Weighted cluster bounds for the Kondo lattice model on a two-dimensional net with triangles, pentagons and two sites per cell at n = 2/3

Spin-½ electrons move on an infinite two-dimensional lattice with sites A and B in each cell. Each site i also has a localized spin ½, labelled i′. Each cell's bonds, with the far end's cell offset in brackets, are of three types:
  α: A–B, B–A(1,0)
  β: A–A(1,0)
  γ: A–B(0,1)
Coordination numbers are 5 for A, and 3 for B.

  H = −Σ_bonds t T_ij + Σ_sites J_K S_i·S_i′,

with T_ij = Σ_σ (c†_iσ c_jσ + h.c.), n_i = n_i↑ + n_i↓ and S_i the spin at i. Here t = 1 and J_K = 1. There are n = 2/3 electrons per site, or 4/3 per cell, and e is the ground-state energy per site. How well do clusters of 2 to 5 sites, and stars, bound e from below?

Bounds are rounded outwards (lower ones down, upper ones up), and levels are rounded down unless marked “about”. Unless stated otherwise, gaps and percentages come from the printed numbers.

Single bonds. Sharing each site's terms equally among its bonds writes H − μ Σ n_i, with μ = −3.4, as a sum of two-site operators h.
  α, 2 per cell (1 = A, 2 = B): h = −T_12 + 0.2 S_1·S_1′ + (1/3) S_2·S_2′ + 0.68 n_1 + (17/15) n_2. With N = 0 to 4 electrons the lowest levels are 0, −0.2514, −0.2516, 1.5280 and 272/75.
  β, 1 per cell (1 = A, 2 = A): h = −T_12 + 0.2(S_1·S_1′ + S_2·S_2′) + 0.68(n_1 + n_2). The levels are 0, 0.63 − 0.1√111 ≥ −0.4236, −0.6484, 1.99 − 0.1√111 ≥ 0.9364 and 2.72.
  γ, 1 per cell (1 = A, 2 = B): the same h as α.
A cell has ⟨Σ n_i⟩ = 4/3, so e ≥ [2 × (−0.2516) − 0.6484 − 0.2516 − 3.4 × 4/3]/2 ≥ −2.9683.

Stars. Give each site its own terms, with μ = −0.8, and half of each of its bonds. Its neighbours then enter through a single orbital 2, with hopping ½√(Σt²).
  A: Σt² = 5 × 1², so h = −√1.25 T_12 + S_1·S_1′ + 0.8 n_1, with lowest levels 0, 0.025 − 0.025√2001 ≥ −1.0934, −1.6188, 0.825 − 0.075√329 ≥ −0.5354 and 1.6 for N = 0 to 4.
  B: Σt² = 3 × 1², so h = −√0.75 T_12 + S_1·S_1′ + 0.8 n_1, with lowest levels 0, 0.025 − 0.025√1201 ≥ −0.8414, −1.1621, 0.825 − 0.025√2161 ≥ −0.3372 and 1.6 for N = 0 to 4.
So e ≥ [−1.6188 − 1.1621 − 0.8 × 4/3]/2 ≥ −1.9238.

Upper bounds come from trial states. Uncorrelated sites, filled at random so as to minimize just the on-site terms, have energy −0.5. A Fermi sea among frozen local spins (hardly any net spin) gives e ≤ −1.6159. Separate strips holding 13/16 of the bonds, in matrix-product states of bond dimension 50, give e ≤ −1.4840. A gap is the distance from a lower bound to −1.6159, relative to the energy −0.5 + 1.6159 = 1.1159 gained over the uncorrelated sites.

Anderson's clusters. Averaging a ground state over the lattice's symmetries keeps its energy and gives equivalent terms equal means. So if a cluster operator h has the same total coefficient, for each type of term, as one cell of H − μ Σ n_i, then 2e − (4/3)μ = ⟨h⟩, which is at least the lowest level λ of h over all sectors of particle number and Sᶻ. Each bound has its own best μ, and a cluster's means refer to a mixture of the lowest states of h with the right density. Several clusters (I, II, …) may share h, and then their λ add. In equal sharing, each of them counts once for every symmetric copy that it has per cell. The table gives the lower bound on e when each total is shared equally, and when the shares are optimized. Sites are named by position, so B10 is site B of cell (1,0).
row | sites | shape | bonds | largest sector | equal weights | optimized | gap | seconds
(a) | A00 B00 A10; A00 B00 B01 | triangle; path | 2α 1β; 1α 1γ | 56 | −2.7523 | −2.6949 | 97% | 0.3
(b) | A00 B00 A10; A00 A01 B01 | triangle; path | 2α 1β; 1α 1γ | 56 | −2.7799 | −2.6902 | 96% | 0.2
(c) | A00 A01 B01 A11 | triangle, one dangling site | 2α 1β 1γ | 346 | −2.3596 | −2.3094 | 62% | 0.3
(d) | A00 B00 B01 A10 B11 | triangle, two dangling sites | 2α 1β 2γ | 2252 | −2.3354 | −2.2571 | 57% | 2
(e) | A00 A01 B01 A11 B11 | triangle, two dangling sites | 3α 1β 1γ | 2252 | −2.3374 | −2.2233 | 54% | 5
Optimized, (c) with 4 sites beats every equal-weight row. No row reaches the star bound.

Number the sites as listed, from 1. Row (a) has bonds α 12 23, β 13 in I and α 12, γ 13 in II. Its optimized weights, at μ = −0.81, round to
  h on I = −1.55(T_12 + T_23)/2 − T_13 + 0.63(S_1·S_1′ + S_3·S_3′)/2 + 0.64 S_2·S_2′ − 0.5(n_1 + n_3)/2 − 0.42 n_2.
  h on II = −0.45 T_12 − T_13 + 0.37 S_1·S_1′ + 0.36 S_3·S_3′ + 1.31 n_1 + 0.34 n_2 + 0.89 n_3.
With 0, 1, 2, … electrons the lowest levels are about 0.00, −2.21, −4.049, −4.047, −3.47, −2.77, −1.84 on I; 0.00, −0.263, −0.261, 0.12, 0.68, 2.69, 5.08 on II. The proved minima give e ≥ [−4.0489 − 0.2628 − 0.81 × 4/3]/2 ≥ −2.6959. A separate certificate, not shown, has less rounded coefficients, and its own minima over all particle numbers give −2.6949.

Row (b) has bonds α 12 23, β 13 in I and α 23, γ 13 in II. Its optimized weights, at μ = −1.08, round to
  h on I = −1.15(T_12 + T_23)/2 − T_13 + 0.73(S_1·S_1′ + S_3·S_3′)/2 + 0.27 S_2·S_2′ + 0.75(n_1 + n_3)/2 − 0.04 n_2.
  h on II = −0.85 T_23 − T_13 + 0.17 S_1·S_1′ + 0.1 S_2·S_2′ + 0.73 S_3·S_3′ + 0.24 n_1 + 0.09 n_2 + 1.12 n_3.
The levels are about 0.00, −1.35, −2.414, −2.03, −1.37, −0.15, 1.42 on I; 0.00, −0.96, −1.526, −1.44, −1.21, 0.47, 2.90 on II. The proved minima give e ≥ [−2.4145 − 1.5259 − 1.08 × 4/3]/2 = −2.6902.

Row (c) has bonds α 23 34, β 24, γ 13. Its optimized weights, at μ = −1.12, round to
  h = −2(T_23 + T_34)/2 − T_24 − T_13 + 0.01 S_1·S_1′ + 0.99(S_2·S_2′ + S_4·S_4′)/2 + S_3·S_3′ + 0.28 n_1 + 0.84(n_2 + n_4)/2 + 1.12 n_3.
The levels are about 0.00, −1.83, −3.127, −3.125, −3.04, −1.87, −0.21, 1.63, 4.48. The proved minimum gives e ≥ [−3.1266 − 1.12 × 4/3]/2 ≥ −2.3100. A separate certificate with less rounded coefficients gives −2.3094.

Row (d) has bonds α 12 24, β 14, γ 13 45. In its certificate, at μ = −0.78, h is the sum over rows of the coefficient times the average of the operators.
operators | equal share | mean at equal shares (uncertified) | optimized coefficient, rounded
S_i·S_i′ on B, total 1:
  S_2·S_2′ | 1/3 | −0.05 | 0.94
  S_3·S_3′, S_5·S_5′ | 2/3 | −0.42 | 0.06
n_i on B, total 0.78:
  n_2 | 1/3 | 0.68 | 0.5
  n_3, n_5 | 2/3 | 0.62 | 0.28
The terms that leave no choice add −2(T_12 + T_24)/2 − T_14 − (T_13 + T_45)/2 + (S_1·S_1′ + S_4·S_4′)/2 + 0.78(n_1 + n_4)/2.
The levels are about 0.00, −1.96, −3.40, −3.473, −3.476, −3.38, −3.14, −2.11, −0.72, 1.07, 3.12. The proved minimum gives e ≥ [−3.4762 − 0.78 × 4/3]/2 = −2.2581. A separate certificate with less rounded coefficients gives −2.2571. Equal weights let ⟨S_2·S_2′⟩ exceed ⟨S_3·S_3′⟩ by 0.37, and the optimum brings both to about −0.09.

Reweighting (d) gains 0.0783, or 11% of its gap at equal weights. By the unrounded bounds of separate runs, reweighting only S_i·S_i′ gives 92% of that gain and only n_i gives 2%.

The gap 0.6412 of (d) splits among the terms of H by the difference of their uncertified means:
term | coefficient per site | mean in the bound | in the best trial state | part of the gap
T_ij on α bonds | −1 | 1.2089 | 0.9031 | 0.3058
T_ij on β bonds | −0.5 | 1.1404 | 0.7765 | 0.1820
T_ij on γ bonds | −0.5 | 0.7800 | 0.5948 | 0.0926
S_i·S_i′ on A | 0.5 | −0.0815 | −0.0244 | 0.0286
S_i·S_i′ on B | 0.5 | −0.0945 | −0.0300 | 0.0323
These approximate parts add up to 0.6413.

Result: −1.9238 ≤ e ≤ −1.6159, a gap of 28%. The lower bound comes from the stars, as worked above.